A lower bound from overlapping impurity models for a 12-site piece of the triangular lattice in the Hubbard model

The sites, with one orbital each, lie on a triangular grid:

   1       2
 3   4   5   6   7
       8   9  10
        11
          12

The 19 nearest-neighbour bonds are 3–4–5–6–7, 8–9–10, 11–12, 1–3, 1–4, 2–5, 2–6, 4–8, 5–8, 5–9, 6–9, 6–10, 7–10, 8–11 and 9–11. The Hamiltonian is H = −t Σ hᵢⱼ + U Σ nᵢ↑nᵢ↓, where hᵢⱼ = Σσ (c†ᵢσ cⱼσ + h.c.) hops along a bond. Here t = −1 and U = 2, so energies are in units of |t|.

We bound E₀, the lowest energy of this finite lattice model with 11 electrons, by writing H as small impurity models plus free electrons.

Bounds are rounded outwards (lower ones down, upper ones up). Gaps and their percentages come from the printed numbers.

The one-electron levels are −2.171, −1.811, −1.742, −1.237, −1, −0.848, −0.316, 0.357, 1.041, 1.648, 2.255 and 3.823, so 11 free electrons leave an open shell, with one in the orbital at −0.848. The best determinant found gives −11.703 and a Lanczos vector of spin 1/2 over 731,808 determinants gives E₀ ≤ −12.288. The difference, 0.585, serves as the correlation energy.

Let P be the spin-summed density matrix of free electrons at a temperature τ. For τ = 1, the best of seven tried for single sites, the chemical potential is −0.45 and the occupations, each rounded from its full value, are 1.70, 1.59, 1.57, 1.38, 1.27, 1.20, 0.94, 0.62, 0.37, 0.22, 0.13 and 0.03. In P, site i is tied to just one other orbital, its bath fᵢ ∝ Σ Pᵢⱼcⱼ over j ≠ i. Since 2n↑n↓ = (n − 1)² + (n − 1), we take from H, for each site, the two-orbital piece (nᵢ − 1)² − vΣσ(c†ᵢσfᵢσ + h.c.) + a(nᵢ − 1) + b(Σσ f†ᵢσfᵢσ − 1), with fᵢ normalized. What remains has no interaction, and the lowest energies of all the parts add up to a lower bound, although the fᵢ overlap. A piece's lowest energy is taken over all electron numbers. Below, fᵢ is row i of 100P, rounded and without its smallest entries, for the first of the equivalent sites; v, a and b are tuned; and the slack is the piece's mean in the symmetry-averaged trial state less its bound.

sites | fᵢ ∝ | v | a | b | energy ≥ | slack
1, 3 | −38c₃ − 34c₄ + 5c₅ + 5c₈ + 2c₉ | 0.52 | 0.67 | 0.4 | −0.6704 | 0.054
2 | −34c₅ − 34c₆ + 8c₉ + 8c₁₀ + 7c₈ + 5c₇ + 4c₄ + 3c₁₁ − 2c₁₂ | 0.52 | 0.75 | 0.38 | −0.6777 | 0.077
4 | −34c₁ − 34c₃ − 32c₈ − 31c₅ + 7c₉ + 6c₁₁ + 5c₆ + 4c₂ + 3c₁₀ | 0.75 | 0.61 | 0.7 | −1.0825 | 0.067
5 | −34c₂ − 31c₄ − 29c₈ − 28c₆ − 25c₉ + 9c₁₀ + 8c₁₁ + 7c₇ + 5c₁ + 5c₃ + 3c₁₂ | 0.63 | 0.39 | 0.6 | −0.8685 | 0.109
6 | −34c₂ − 33c₇ − 31c₁₀ − 28c₅ − 26c₉ + 9c₈ + 5c₄ + 5c₁₁ | 0.76 | 0.44 | 0.78 | −1.1232 | 0.069
7 | −36c₁₀ − 33c₆ + 7c₅ + 7c₉ + 5c₂ + 2c₈ + 2c₁₁ | 0.5 | 0.83 | 0.36 | −0.6609 | 0.091
8 | −33c₁₁ − 32c₄ − 29c₅ − 29c₉ + 9c₆ + 7c₂ + 5c₁ + 5c₃ + 5c₁₀ + 4c₁₂ + 2c₇ | 0.65 | 0.56 | 0.57 | −0.8929 | 0.077
9 | −32c₁₀ − 32c₁₁ − 29c₈ − 26c₆ − 25c₅ + 8c₂ + 7c₄ + 7c₇ + 4c₁₂ + 2c₁ + 2c₃ | 0.65 | 0.64 | 0.56 | −0.8964 | 0.078
10 | −36c₇ − 32c₉ − 31c₆ + 9c₅ + 8c₂ + 5c₈ + 3c₄ + 3c₁₁ | 0.61 | 0.65 | 0.51 | −0.8264 | 0.101
11 | −41c₁₂ − 33c₈ − 32c₉ + 8c₅ + 6c₄ + 5c₆ + 3c₂ + 3c₁₀ + 2c₇ | 0.62 | 0.7 | 0.51 | −0.8456 | 0.082
12 | −41c₁₁ + 4c₈ + 4c₉ + 3c₅ − 2c₂ | 0.37 | 0.9 | 0.23 | −0.4702 | 0.085

The 12 pieces add up to at least −9.6851. H's one-body matrix less theirs has eigenvalues e = −2.071, −1.700, −1.580, −1.244, −1.121, −1.115, −1.112, −1.106, −1.032, −0.954, −0.941 and 0.165, and the remainder is Σ e(n − 1) over those orbitals, plus (U/2)(11 − 12) = −1. With 11 electrons Σ e(n − 1) is at least −2.736, so E₀ ≥ −1 − 2.736 − 9.6851 = −13.4211. The 12 pieces' slacks add up to 0.944, which is 83% of the 1.1331 between this and the upper bound.

With P unrounded, τ sets how far the baths reach. A piece can also be a bond with its baths (orthogonalized to it and each other), any one-body terms and tuned shares of U. Each bound is found and verified in about 0.4 s for sites and 1.7 s for bonds, and gaps are shares of the correlation energy.

τ | neighbours' share of Σ Pᵢⱼ², i ≠ j | E₀ ≥ from 12 sites | gap | E₀ ≥ from 19 bonds | gap
0.1 | 80% | −13.804 | 259% | −12.908 | 106%
0.2 | 82% | −13.688 | 239% | −12.883 | 102%
0.3 | 85% | −13.590 | 223% | −12.884 | 102%
0.5 | 90% | −13.407 | 191% | −12.890 | 103%
0.7 | 93% | −13.359 | 183% | −12.903 | 105%
1 | 96% | −13.358 | 183% | −12.925 | 109%
2 | 99% | −13.410 | 192% | −12.998 | 121%

Without baths, the bounds and gaps are −16.605 (738%) for sites, −15.671 (578%) for bonds and −13.931 (281%) for triples. At best, −12.883 ≤ E₀ ≤ −12.288. At other U, the best of those temperatures give:

U | best determinant | E₀ ≤ | τ | E₀ ≥ from sites | gap | τ | E₀ ≥ from bonds | gap
0.5 | −15.4553 | −15.4958 | 0.2 | −15.7244 | 564% | 0.1 | −15.5774 | 201%
1 | −14.155 | −14.320 | 0.5 | −14.851 | 322% | 0.2 | −14.549 | 139%
4 | −7.923 | −9.357 | 2 | −11.467 | 147% | 1 | −10.661 | 91%
8 | −5.329 | −6.753 | 2 | −9.760 | 211% | 2 | −8.536 | 125%